Choosing moments to bound the energy of a C₁₂H₁₂ non-Kekulé diradical with one square in the Hubbard model

The molecule is C₁₂H₁₂, with the SMILES [CH2]C=C1C=C(C=C)C1=CC([CH2])=C. Its 12 carbons, numbered in that order, have one π orbital each, and the 12 bonds are 1–2–…–7, 8–9–10–11, 3–8, 5–8 and 10–12. The Hamiltonian is H = −t Σ hᵢⱼ + U Σ nᵢ↑nᵢ↓, where hᵢⱼ = Σσ (c†ᵢσ cⱼσ + h.c.) hops along a bond. Here t = 1 and U = 1.5, so energies are in units of t.

E₀ is the lowest energy of this finite lattice model with 12 π electrons. Which of 10 families of constraints raise a lower bound on it most cheaply?

Bounds are rounded outwards (lower ones down, upper ones up). Unless stated otherwise, gaps and percentages come from the printed numbers.

The Hückel levels are ±2.412, ±1.749, ±1.414, ±0.929, ±0.510 and 0 (twice), so 12 free electrons leave an open shell, with two in the two orbitals at 0, at a total of −14.03. With the interaction, the best determinant found, with Sᶻ = 1, gives E₀ ≤ −9.9244, and a Lanczos vector of spin 1 over 853,776 determinants gives E₀ ≤ −10.3597. Their difference, 0.4353, serves as the correlation energy.

A ground state makes the matrix ⟨A†B⟩ positive semidefinite for A, B in any list of operators, and has ⟨A†(Σnᵢ − 12)⟩ = 0, so the least ⟨H⟩ under these conditions is a lower bound. The first list has 1, cᵢσ, nᵢ, nᵢ↑nᵢ↓, cᵢ↑cᵢ↓, the spins Sᵢ and their adjoints. Averaging over spin rotations, particle–hole conjugation and the four permutations of the atoms that preserve H leaves 166 unknown moments, and the bound is −14.0294, which up to rounding is no better than dropping the interaction. No state has the optimal moments found. They make atom 10 empty, single and double with probabilities p₀ = 0.000, p₁ = 1.000 and p₂ = 0.000, for which Cauchy–Schwarz limits √(⟨h₉,₁₀⟩² + ⟨h₁₀,₁₁⟩² + ⟨h₁₀,₁₂⟩²) to √(8p₁)(√p₀ + √p₂) = 0.00, yet they have √(0.822² + 1.287² + 1.287²) = 2.00.

At atom 3 the equations of motion are
  [c₃↑, H] = −c₂↑ − c₄↑ − c₈↑ + 1.5n₃↓c₃↑,
  [n₃↓c₃↑, H] = 1.5n₃↓c₃↑ − (n₃↓c₂↑ − S⁻₃c₂↓ + c†₂↓c₃↑c₃↓) − (n₃↓c₄↑ − S⁻₃c₄↓ + c†₄↓c₃↑c₃↓) − (n₃↓c₈↑ − S⁻₃c₈↓ + c†₈↓c₃↑c₃↓).
They suggest some of these 10 candidates, each taken together with adjoints, spin-rotated images and i ↔ j:
- Hubbard operators: nᵢ↓cᵢ↑ on the 12 atoms
- singlet pairs: cᵢ↑cⱼ↓ − cᵢ↓cⱼ↑ on the 12 bonds
- triplet pairs: cᵢ↑cⱼ↑ on the 12 bonds
- spin-dressed electrons: Sᶻᵢcⱼ↑ + S⁻ᵢcⱼ↓ on the 12 bonds
- charge-dressed electrons: nᵢcⱼ↑ on the 12 bonds
- electron triples: cᵢ↑cᵢ↓cⱼ↑ on the 12 bonds
- distant spin dressings: Sᶻᵢcₖ↑ + S⁻ᵢcₖ↓ on the 14 pairs i, k two bonds apart
- three-site density matrices: ρ ⪰ 0 on the 16 connected triples
- four-site density matrices: ρ ⪰ 0 on the 21 connected sets of four
- stationarity conditions: ⟨[H, A†B]⟩ = 0, true of any eigenstate, for A and B of the form cᵢ↑ or nᵢ↓cᵢ↑

Each round tries every candidate left. The table gives the share of the remaining gap that it closes, and in brackets the moments that it adds. Of those that close at least 2% and a third of the round's largest share, the best per added moment is kept. A row ends when its family is kept, and too large means over 3500 moments. We stop after six rounds. Figures for sets whose bounds aren't printed use unrounded values.

candidate | round 1 | round 2 | round 3 | round 4 | round 5 | round 6
Hubbard operators | 85% (48)
singlet pairs | 41% (32) | 0% (32) | 0% (32) | 0% (32) | 5% (22)
triplet pairs | 0% (32) | 0% (32) | 0% (32) | 0% (32) | 0% (22) | 0% (22)
spin-dressed electrons | 0% (114) | 59% (162)
charge-dressed electrons | 56% (114) | 14% (162) | 13% (246) | 9% (333) | 13% (289) | 11% (289)
electron triples | 0% (76) | 0% (69) | 0% (69) | 0% (69) | 0% (42) | 0% (42)
distant spin dressings | 0% (139) | 49% (200) | 45% (317)
three-site density matrices | 65% (327) | 27% (304) | 30% (260) | 9% (243)
four-site density matrices | too large | too large | too large | too large | too large | too large
stationarity conditions | 0% (62) | 0% (45) | 2% (45) | 1% (45) | 3% (35) | 4% (35)

round | added | moments | largest block | seconds for the kept set | E₀ ≥ | gap/correlation energy
1 | Hubbard operators | 214 | 16 | 0.08 | −10.9062 | 126%
2 | spin-dressed electrons | 376 | 30 | 0.2 | −10.5836 | 51%
3 | distant spin dressings | 693 | 46 | 0.6 | −10.4826 | 28%
4 | three-site density matrices | 936 | 46 | 1.5 | −10.4715 | 26%
5 | singlet pairs | 958 | 46 | 1.4 | −10.4662 | 24%
6 | stationarity conditions | 993 | 46 | 2.4 | −10.4620 | 24%

The spin-dressed electrons work together with the Hubbard operators: they raise the bound by under 0.001 in round 1, but by 0.3226 in round 2. Once the Hubbard operators are in, the gain from three-site density matrices falls from 2.403 to 0.150. Leaving one family out of the final set multiplies its gap by 2.1 (Hubbard operators), 1.96 (spin-dressed electrons), 1.36 (distant spin dressings), 1.19 (three-site density matrices), 1.06 (singlet pairs) and 1.04 (stationarity conditions).

Here are some uncertified moments of the optima found, beside the symmetry-averaged trial state's. Spin correlations are left out where the energy needn't fix them yet.

moment | round 1 | round 2 | round 6 | trial state
⟨n₁↑n₁↓⟩ | 0.122 | 0.141 | 0.150 | 0.156
⟨n₂↑n₂↓⟩ | 0.177 | 0.182 | 0.186 | 0.190
⟨n₃↑n₃↓⟩ | 0.147 | 0.174 | 0.175 | 0.189
⟨n₄↑n₄↓⟩ | 0.141 | 0.160 | 0.169 | 0.185
⟨n₈↑n₈↓⟩ | 0.166 | 0.183 | 0.187 | 0.195
⟨h₁₂⟩ | 1.552 | 1.540 | 1.569 | 1.568
⟨h₂₃⟩ | 1.029 | 1.026 | 0.994 | 1.002
⟨h₃₄⟩ | 1.058 | 1.078 | 1.078 | 1.090
⟨h₃₈⟩ | 0.726 | 0.713 | 0.709 | 0.692
⟨h₈₉⟩ | 1.425 | 1.463 | 1.479 | 1.513
⟨S₁·S₂⟩ | – | −0.358 | −0.363 | −0.356
⟨S₂·S₃⟩ | – | −0.176 | −0.151 | −0.142
⟨S₃·S₄⟩ | – | −0.202 | −0.202 | −0.176
⟨S₃·S₈⟩ | – | −0.099 | −0.090 | −0.068

The mean occupations per one-electron orbital, each rounded on its own, are:

level | round 1 | round 2 | round 6 | trial state
−2.412 | 1.988 | 1.982 | 1.980 | 1.979
−1.749 | 1.978 | 1.967 | 1.967 | 1.967
−1.414 | 1.967 | 1.962 | 1.960 | 1.960
−0.929 | 1.927 | 1.936 | 1.935 | 1.938
−0.510 | 1.806 | 1.863 | 1.867 | 1.898
0.000 | 1.000 | 1.000 | 1.000 | 1.000
0.510 | 0.194 | 0.137 | 0.133 | 0.102
0.929 | 0.073 | 0.064 | 0.065 | 0.062
1.414 | 0.033 | 0.038 | 0.040 | 0.040
1.749 | 0.022 | 0.033 | 0.033 | 0.033
2.412 | 0.012 | 0.018 | 0.020 | 0.021

With the multipliers checked in interval arithmetic, the families kept give −10.4620 ≤ E₀ ≤ −10.3597. For other values of U, here is the bracket with the first list and Hubbard operators, and the share of it that one more family closes. Families that would need 1800 moments or more in the original model are left out.

U | 1 | 2 | 4 | 8 | 16
E₀ ≤ | −11.460 | −9.377 | −6.499 | −3.783 | −1.993
E₀ ≥ | −11.817 | −10.104 | −7.692 | −5.019 | −2.837
singlet pairs | 0% | 0% | 0% | 0% | 0%
triplet pairs | 0% | 0% | 0% | 0% | 0%
spin-dressed electrons | 60% | 58% | 56% | 57% | 59%
charge-dressed electrons | 13% | 15% | 16% | 18% | 16%
electron triples | 0% | 0% | 0% | 0% | 0%
distant spin dressings | 53% | 46% | 35% | 25% | 13%
three-site density matrices | 29% | 27% | 30% | 37% | 42%
stationarity conditions | 0% | 0% | 0% | 0% | 0%